Testing eight moments of four fermion modes

The c are fermion operators, and n = c†c. Does any state have these means?
  (a) ⟨n₁⟩ = 0.6, ⟨n₂⟩ = 0.5, ⟨n₄⟩ = 0.3, ⟨n₁n₄⟩ = 0, ⟨n₃n₄⟩ = 0, ⟨n₂c†₁c₄⟩ = 0.1, ⟨n₂c†₃c₄⟩ = −0.1, ⟨n₄c†₁c₃⟩ = −0.3
  (b) ⟨n₁⟩ = 0.45, ⟨n₂⟩ = 0.35, ⟨n₄⟩ = 0.3, ⟨n₁n₄⟩ = 0, ⟨n₃n₄⟩ = 0.05, ⟨n₂c†₁c₄⟩ = 0.25, ⟨n₂c†₃c₄⟩ = 0.05, ⟨n₄c†₁c₃⟩ = 0.1
  (c) ⟨n₁⟩ = 0.34, ⟨n₂⟩ = 0.72, ⟨n₄⟩ = 0.42, ⟨n₁n₄⟩ = 0.08, ⟨n₃n₄⟩ = 0.02, ⟨n₂c†₁c₄⟩ = −0.16, ⟨n₂c†₃c₄⟩ = 0.32, ⟨n₄c†₁c₃⟩ = 0.04
  (d) ⟨n₁⟩ = 0.65, ⟨n₂⟩ = 0.5, ⟨n₄⟩ = 0.35, ⟨n₁n₄⟩ = 0.05, ⟨n₃n₄⟩ = 0, ⟨n₂c†₁c₄⟩ = 0.2, ⟨n₂c†₃c₄⟩ = −0.3, ⟨n₄c†₁c₃⟩ = −0.1

(a) For A = x₁·c†₁c₄ + x₂·n₂ + x₃·c†₃c₄ + x₄·c†₄c₁ with real x, every state has ⟨A†A⟩ = xᵀMx ≥ 0 (the G condition). Here Mᵢⱼ is the real part of ⟨Oᵢ†Oⱼ⟩, for the operators O in A. The given means are real, so the adjoint of each operator has the same mean:
  M₁₁ = ⟨n₄⟩ − ⟨n₁n₄⟩; M₁₂ = ⟨n₂c†₁c₄⟩; M₁₃ = −⟨n₄c†₁c₃⟩; M₁₄ = 0
  M₂₂ = ⟨n₂⟩; M₂₃ = ⟨n₂c†₃c₄⟩; M₂₄ = ⟨n₂c†₁c₄⟩
  M₃₃ = ⟨n₄⟩ − ⟨n₃n₄⟩; M₃₄ = 0
  M₄₄ = ⟨n₁⟩ − ⟨n₁n₄⟩
With the given numbers, M = [[0.3, 0.1, 0.3, 0], [0.1, 0.5, −0.1, 0.1], [0.3, −0.1, 0.3, 0], [0, 0.1, 0, 0.6]]. No principal 2 × 2 minor is negative. Completing squares,
  10xᵀMx = (1/6)(x₂ + 6x₄)² + (1/3)(3x₁ + x₂ + 3x₃)² + (1/18)(9x₂ − 4x₃)² − (8/9)x₃².

The squared forms are independent, so a negative coefficient makes xᵀMx negative for some x, and no state has these means. For example, A = −n₂ + 2c†₁c₄ − 2c†₃c₄ demands ⟨n₂⟩ + 8⟨n₄⟩ − 4⟨n₁n₄⟩ − 4⟨n₃n₄⟩ − 4⟨n₂c†₁c₄⟩ + 4⟨n₂c†₃c₄⟩ + 8⟨n₄c†₁c₃⟩ ≥ 0, but 0.5 + 8·0.3 − 4·0.1 + 4·(−0.1) + 8·(−0.3) = −0.3.

(b) With the given numbers, M = [[0.3, 0.25, −0.1, 0], [0.25, 0.35, 0.05, 0.25], [−0.1, 0.05, 0.25, 0], [0, 0.25, 0, 0.45]]. Completing squares,
  20xᵀMx = (1/9)(5x₂ + 9x₄)² + (1/5)(−2x₁ + x₂ + 5x₃)² + (1/130)(26x₁ + 27x₂)² − (371/234)x₂².

No state has these means: A = −2n₂ + 2c†₁c₄ + c†₃c₄ + c†₄c₁ demands ⟨n₁⟩ + 4⟨n₂⟩ + 5⟨n₄⟩ − 5⟨n₁n₄⟩ − ⟨n₃n₄⟩ − 12⟨n₂c†₁c₄⟩ − 4⟨n₂c†₃c₄⟩ − 4⟨n₄c†₁c₃⟩ ≥ 0, but 0.45 + 4·0.35 + 5·0.3 − 0.05 − 12·0.25 − 4·0.05 − 4·0.1 = −0.3.

(c) With the given numbers, M = [[0.34, −0.16, −0.04, 0], [−0.16, 0.72, 0.32, −0.16], [−0.04, 0.32, 0.4, 0], [0, −0.16, 0, 0.26]]. Completing squares,
  50xᵀMx = (1/13)(−8x₂ + 13x₄)² + (1/5)(−x₁ + 8x₂ + 10x₃)² + (4/105)(21x₁ − 8x₂)² + (4324/273)x₂².

No square has a negative coefficient, which proves nothing by itself. But the means are those of 2|1100⟩ + 3|1010⟩ + 2|1001⟩ + 4|0110⟩ + 4|0101⟩ + |0011⟩ (created in the order of the modes), of squared norm 50.

(d) With the given numbers, M = [[0.3, 0.2, 0.1, 0], [0.2, 0.5, −0.3, 0.2], [0.1, −0.3, 0.35, 0], [0, 0.2, 0, 0.6]]. Completing squares,
  20xᵀMx = (4/3)(x₂ + 3x₄)² + (2/3)(3x₁ + 2x₂ + x₃)² + (2/27)(9x₂ − 11x₃)² − (71/27)x₃².

No state has these means: A = −n₂ + c†₁c₄ − c†₃c₄ demands ⟨n₂⟩ + 2⟨n₄⟩ − ⟨n₁n₄⟩ − ⟨n₃n₄⟩ − 2⟨n₂c†₁c₄⟩ + 2⟨n₂c†₃c₄⟩ + 2⟨n₄c†₁c₃⟩ ≥ 0, but 0.5 + 2·0.35 − 0.05 − 2·0.2 + 2·(−0.3) + 2·(−0.1) = −0.05.